From DQG towards DQG+T1+T2, one inequality at a time: HNCHNH with its H1–N1–C–N2 dihedral at 90°, (7e, 5o)

The model geometry is planar C2v, with these bond lengths in Å: each C–N 1.33; N1–H1, N2–H3 1.03; C–H2 1.09. Angles: N2–C–N1 129°, H1–N1–C 110°. Dihedral: N2–C–N1–H1 0°. From there the two halves turn rigidly about C–N1, until the dihedral H1–N1–C–N2 is 90°. H is the Coulomb Hamiltonian of 7 electrons in the 5 natural orbitals of a doublet CASSCF/cc-pVDZ solution, with 8 inner orbitals kept full. This finite model is defined by its integrals in double precision, and its lower bounds say nothing about the continuum.

Orbitals (main atomic weights):
1: on N1; N1 2p 71%, N1 2s 15%
2: on N2; N2 2p 69%, N2 2s 18%
3: π(C–N2); N2 2p 59%, C 2p 36%
4: N1 2p
5: π*(C–N2); C 2p 53%, N2 2p 40%

The determinant Φ with occupations |22210⟩ and unpaired spins up lies at −148.4407 hartree. E is H's lowest doublet eigenvalue, in millihartree (mEh) from there, and −E will be called the correlation energy. Starting from the DQG lower bound, how much does each short violated inequality of type T1 or T2 buy?

Energy bounds are rounded outwards (lower ones down, upper ones up). The gaps and percentages that follow come from the printed numbers, and are rounded up where marked ≤.

⟨H⟩ is linear in the one- and two-electron density matrices (the moments), so its minimum under conditions that every state obeys is a lower bound, here certified in interval arithmetic. The minimizing moments are called the optimum. With annihilators a, occupations n = a†a and their total N, ⟨B†B⟩ ≥ 0 for any linear combination B of monomials aa (D), a†a† (Q) or a†a (G). For aaa (T1) or a†aa (T2), the three-electron terms cancel in ⟨B†B + BB†⟩ ≥ 0. With S_z = S = 1/2, the sum rules are ⟨X(N↑ − 4)⟩ = ⟨X(N↓ − 3)⟩ = ⟨XS₊⟩ = 0 for X = 1 or a†a.

Full CI (40 doublet functions) gives a state Ψ with the leading weights |22210⟩ 0.950, |22012⟩ 0.044, |21121⟩ 0.0025, |11221⟩ 0.0015, |20212⟩ 0.00092, |21022⟩ 0.00033 and occupations 1.998, 1.994, 1.909, 1.004, 0.095. Ψ proves E ≤ −37.5534 and is numerically exact, so a lower bound's gap to that is its own slack. DQG gives E ≥ −37.803, a gap of 0.66% of the correlation energy, and DQG+T1+T2 gives E ≥ −37.5535 (≤ 0.00027%, in 1.6 s). Each step below finds a few monomials that expose a violation in the last optimum, imposes the condition on all their combinations (a small block of its matrix), and minimizes again. Progress is given as a share of the way from DQG to DQG+T1+T2. Moments are uncertified, and those of the DQG optimum include the occupations 1.996, 1.993, 1.909, 1.006, 0.096.

Step 1. The optimum violates T2 on orbitals 2 [on N2] and 4 [N1 2p]. For B = a†₂↑a₄↓a₂↓ (braces are anticommutators), {B†, B} = (1−n₂↑)n₂↓n₄↓ + n₂↑(1−n₂↓)(1−n₄↓) = n₂↑ − n₂↑n₂↓ − n₂↑n₄↓ + n₂↓n₄↓ has the rounded mean 0.0000 in Ψ, but −0.0007 in that optimum. Then E ≥ −37.762, up by 0.041, and 16% of the way.

Step 2. The optimum violates T2 on orbitals 2 [on N2], 3 [π(C–N2)], 4 [N1 2p] and 5 [π*(C–N2)]. Take B₁ = a†₅↑a₃↓a₂↓ and B₂ = a†₃↑a₄↓a₃↓.
rounded mean of | Ψ | after step 1
{B₁†, B₁} = n₂↓n₃↓(1−n₅↑) + (1−n₂↓)(1−n₃↓)n₅↑ = n₅↑ + n₂↓n₃↓ − n₂↓n₅↑ − n₃↓n₅↑ | 0.9506 | 0.9500
{B₂†, B₂} = (1−n₃↑)n₃↓n₄↓ + n₃↑(1−n₃↓)(1−n₄↓) | 0.0014 | 0.0009
{B₁†, B₂} = [n₃↓ + (1−n₃↓)]a†₂↓a†₃↑a₅↑a₄↓ = a†₂↓a†₃↑a₅↑a₄↓ | −0.0361 | −0.0378
In the last column the cross term's size exceeds the Cauchy–Schwarz limit √(0.9500×0.0009) = 0.0292. For B = B₁ + 19B₂, ⟨B†B + BB†⟩ = 0.9500 + 361×0.0009 − 38×0.0378 = −0.1615, against 0.0842 in Ψ. Then E ≥ −37.744, up by 0.018, and 24% of the way.

Step 3. The optimum violates T2 on orbitals 1 [on N1], 2 [on N2], 3 [π(C–N2)], 4 [N1 2p] and 5 [π*(C–N2)]. Take B₁ = a†₁↑a₅↓a₄↓, B₂ = a†₃↑a₂↓a₁↓ and B₃ = a†₅↑a₄↓a₁↓, with {B₁†, B₂} = 0.
rounded mean of | Ψ | after step 2
{B₁†, B₁} = (1−n₁↑)n₄↓n₅↓ + n₁↑(1−n₄↓)(1−n₅↓) = n₁↑ − n₁↑n₄↓ − n₁↑n₅↓ + n₄↓n₅↓ | 0.9503 | 0.9496
{B₂†, B₂} = n₁↓n₂↓(1−n₃↑) + (1−n₁↓)(1−n₂↓)n₃↑ | 0.0445 | 0.0444
{B₃†, B₃} = n₁↓n₄↓(1−n₅↑) + (1−n₁↓)(1−n₄↓)n₅↑ | 0.0014 | 0.0012
{B₁†, B₃} = [n₄↓ + (1−n₄↓)]a†₅↑a†₅↓a₁↓a₁↑ = a†₅↑a†₅↓a₁↓a₁↑ | −0.0157 | −0.0197
{B₂†, B₃} = [n₁↓ + (1−n₁↓)]a†₂↓a†₅↑a₄↓a₃↑ = a†₂↓a†₅↑a₄↓a₃↑ | −0.0069 | −0.0077
For B = B₁ + 5B₂ + 28B₃, the last column gives ⟨B†B + BB†⟩ = 0.9496 + 25×0.0444 + 784×0.0012 − 56×0.0197 − 280×0.0077 = −0.2588, against 0.3492 in Ψ. Then E ≥ −37.720, up by 0.024, and 33% of the way.

Step 4. The optimum violates T2 on orbitals 1 [on N1], 2 [on N2] and 4 [N1 2p]. Take B₁ = a†₁↑a₄↓a₂↓ and B₂ = a†₂↑a₄↓a₁↓.
rounded mean of | Ψ | after step 3
{B₁†, B₁} = (1−n₁↑)n₂↓n₄↓ + n₁↑(1−n₂↓)(1−n₄↓) = n₁↑ − n₁↑n₂↓ − n₁↑n₄↓ + n₂↓n₄↓ | 0.00093 | 0.00092
{B₂†, B₂} = n₁↓(1−n₂↑)n₄↓ + (1−n₁↓)n₂↑(1−n₄↓) | 0.00034 | 0.00024
{B₁†, B₂} = −[n₄↓ + (1−n₄↓)]a†₂↑a†₂↓a₁↓a₁↑ = −a†₂↑a†₂↓a₁↓a₁↑ | −0.00049 | −0.00056
In the last column the cross term's size exceeds the Cauchy–Schwarz limit √(0.00092×0.00024) = 0.00047. For B = B₁ + 2B₂, ⟨B†B + BB†⟩ = 0.00092 + 4×0.00024 − 4×0.00056 = −0.00036, against 0.00033 in Ψ. Then E ≥ −37.716, up by 0.004, and 35% of the way.

Step 5. The optimum violates T2 on orbitals 2 [on N2], 3 [π(C–N2)], 4 [N1 2p] and 5 [π*(C–N2)]. Take B₁ = a†₃↑a₅↓a₄↓ and B₂ = a†₃↑a₃↓a₂↓.
rounded mean of | Ψ | after step 4
{B₁†, B₁} = (1−n₃↑)n₄↓n₅↓ + n₃↑(1−n₄↓)(1−n₅↓) = n₃↑ − n₃↑n₄↓ − n₃↑n₅↓ + n₄↓n₅↓ | 0.95059 | 0.94998
{B₂†, B₂} = n₂↓(1−n₃↑)n₃↓ + (1−n₂↓)n₃↑(1−n₃↓) | 0.00119 | 0.00129
{B₁†, B₂} = [(1−n₃↑) + n₃↑]a†₄↓a†₅↓a₃↓a₂↓ = a†₄↓a†₅↓a₃↓a₂↓ | −0.03258 | −0.03568
In the last column the cross term's size exceeds the Cauchy–Schwarz limit √(0.94998×0.00129) = 0.03501. For B = B₁ + 24B₂, ⟨B†B + BB†⟩ = 0.94998 + 576×0.00129 − 48×0.03568 = −0.01962, against 0.07219 in Ψ. Then E ≥ −37.715, up by 0.001, and 35% of the way.

Step 6. The optimum violates T2 on orbitals 1 [on N1], 2 [on N2], 3 [π(C–N2)], 4 [N1 2p] and 5 [π*(C–N2)]. Take B₁ = a†₁↑a₅↓a₄↓, B₂ = a†₃↑a₂↓a₁↓, B₃ = a†₅↑a₅↓a₂↓ and B₄ = a†₅↑a₄↓a₁↓, with {B₁†, B₂} = 0.
rounded mean of | Ψ | after step 5
{B₁†, B₁} = (1−n₁↑)n₄↓n₅↓ + n₁↑(1−n₄↓)(1−n₅↓) = n₁↑ − n₁↑n₄↓ − n₁↑n₅↓ + n₄↓n₅↓ | 0.95025 | 0.94954
{B₂†, B₂} = n₁↓n₂↓(1−n₃↑) + (1−n₁↓)(1−n₂↓)n₃↑ | 0.04453 | 0.04438
{B₃†, B₃} = n₂↓(1−n₅↑)n₅↓ + (1−n₂↓)n₅↑(1−n₅↓) | 0.00218 | 0.00239
{B₄†, B₄} = n₁↓n₄↓(1−n₅↑) + (1−n₁↓)(1−n₄↓)n₅↑ | 0.00141 | 0.00162
{B₁†, B₃} = [n₅↓ + (1−n₅↓)]a†₄↓a†₅↑a₂↓a₁↑ = a†₄↓a†₅↑a₂↓a₁↑ | −0.02669 | −0.02757
{B₁†, B₄} = [n₄↓ + (1−n₄↓)]a†₅↑a†₅↓a₁↓a₁↑ = a†₅↑a†₅↓a₁↓a₁↑ | −0.01570 | −0.01794
{B₂†, B₃} = −[n₂↓ + (1−n₂↓)]a†₁↓a†₅↑a₅↓a₃↑ = −a†₁↓a†₅↑a₅↓a₃↑ | −0.00094 | −0.00108
{B₂†, B₄} = [n₁↓ + (1−n₁↓)]a†₂↓a†₅↑a₄↓a₃↑ = a†₂↓a†₅↑a₄↓a₃↑ | −0.00694 | −0.00753
{B₃†, B₄} = [(1−n₅↑) + n₅↑]a†₂↓a†₅↓a₄↓a₁↓ = a†₂↓a†₅↓a₄↓a₁↓ | 0.00027 | 0.00015
For B = B₁ + 5B₂ + 9B₃ + 27B₄, the last column gives ⟨B†B + BB†⟩ = 0.94954 + 25×0.04438 + 81×0.00239 + 729×0.00162 − 18×0.02757 − 54×0.01794 − 90×0.00108 − 270×0.00753 + 486×0.00015 = −0.08881, against 0.11257 in Ψ. Then E ≥ −37.699, up by 0.016, and 42% of the way.

Step 7. The optimum violates T2 on orbitals 2 [on N2], 3 [π(C–N2)], 4 [N1 2p] and 5 [π*(C–N2)]. Take B₁ = a†₅↑a₃↓a₂↓, B₂ = a†₃↑a₅↓a₂↓ and B₃ = a†₃↑a₄↓a₃↓.
rounded mean of | Ψ | after step 6
{B₁†, B₁} = n₂↓n₃↓(1−n₅↑) + (1−n₂↓)(1−n₃↓)n₅↑ = n₅↑ + n₂↓n₃↓ − n₂↓n₅↑ − n₃↓n₅↑ | 0.95058 | 0.94995
{B₂†, B₂} = n₂↓(1−n₃↑)n₅↓ + (1−n₂↓)n₃↑(1−n₅↓) | 0.04456 | 0.04475
{B₃†, B₃} = (1−n₃↑)n₃↓n₄↓ + n₃↑(1−n₃↓)(1−n₄↓) | 0.00144 | 0.00156
{B₁†, B₂} = −[n₂↓ + (1−n₂↓)]a†₃↑a†₃↓a₅↓a₅↑ = −a†₃↑a†₃↓a₅↓a₅↑ | 0.20388 | 0.20406
{B₁†, B₃} = [n₃↓ + (1−n₃↓)]a†₂↓a†₃↑a₅↑a₄↓ = a†₂↓a†₃↑a₅↑a₄↓ | −0.03611 | −0.03845
{B₂†, B₃} = [(1−n₃↑) + n₃↑]a†₂↓a†₅↓a₄↓a₃↓ = a†₂↓a†₅↓a₄↓a₃↓ | −0.00756 | −0.00801
For B = 2B₁ − 5B₂ + 21B₃, the last column gives ⟨B†B + BB†⟩ = 4×0.94995 + 25×0.04475 + 441×0.00156 − 20×0.20406 − 84×0.03845 + 210×0.00801 = −0.02239, against 0.02812 in Ψ. Then E ≥ −37.695, up by 0.004, and 43% of the way.

Step 8. The optimum violates T2 on orbitals 2 [on N2], 3 [π(C–N2)], 4 [N1 2p] and 5 [π*(C–N2)]. Take B₁ = a†₃↑a₅↓a₄↓, B₂ = a†₃↑a₄↓a₃↓ and B₃ = a†₃↑a₃↓a₂↓.
rounded mean of | Ψ | after step 7
{B₁†, B₁} = (1−n₃↑)n₄↓n₅↓ + n₃↑(1−n₄↓)(1−n₅↓) = n₃↑ − n₃↑n₄↓ − n₃↑n₅↓ + n₄↓n₅↓ | 0.95059 | 0.94996
{B₂†, B₂} = (1−n₃↑)n₃↓n₄↓ + n₃↑(1−n₃↓)(1−n₄↓) | 0.00144 | 0.00157
{B₃†, B₃} = n₂↓(1−n₃↑)n₃↓ + (1−n₂↓)n₃↑(1−n₃↓) | 0.00119 | 0.00130
{B₁†, B₂} = −[(1−n₃↑)n₄↓ − n₃↑(1−n₄↓)]a†₅↓a₃↓ = (n₃↑ − n₄↓)a†₅↓a₃↓ | −0.00201 | −0.00198
{B₁†, B₃} = [(1−n₃↑) + n₃↑]a†₄↓a†₅↓a₃↓a₂↓ = a†₄↓a†₅↓a₃↓a₂↓ | −0.03258 | −0.03515
{B₂†, B₃} = −[(1−n₃↑)n₃↓ − n₃↑(1−n₃↓)]a†₄↓a₂↓ = (n₃↑ − n₃↓)a†₄↓a₂↓ | 0.00029 | 0.00043
For B = B₁ − 5B₂ + 24B₃, the last column gives ⟨B†B + BB†⟩ = 0.94996 + 25×0.00157 + 576×0.00130 + 10×0.00198 − 48×0.03515 − 240×0.00043 = −0.03259, against 0.05869 in Ψ. Then E ≥ −37.693, up by 0.002, and 44% of the way.

Some later steps, taken in the same way:
step | type | the block's lowest eigenvalue | E ≥ | of the way | gap over −E
10 | T2 | −0.00016 | −37.681 | 49% | 0.34%
15 | T2 | −0.000066 | −37.660 | 57% | 0.28%
20 | T2 | −0.000027 | −37.655 | 59% | 0.27%
30 | T2 | −0.000012 | −37.650 | 61% | 0.26%
38 | T2 | −0.000004 | −37.645 | 63% | 0.24%

At step 10, withdrawing the block of step 1, 2, 3, 4, 5, 6, 7 or 8 would cost 0.018, under 0.001, under 0.001, 0.001, under 0.001, 0.012, under 0.001 or under 0.001 mEh. After step 38 the search finds nothing more to add. After step 38, the whole matrices still have an eigenvalue of −0.00026 in T1 and −0.00036 in T2.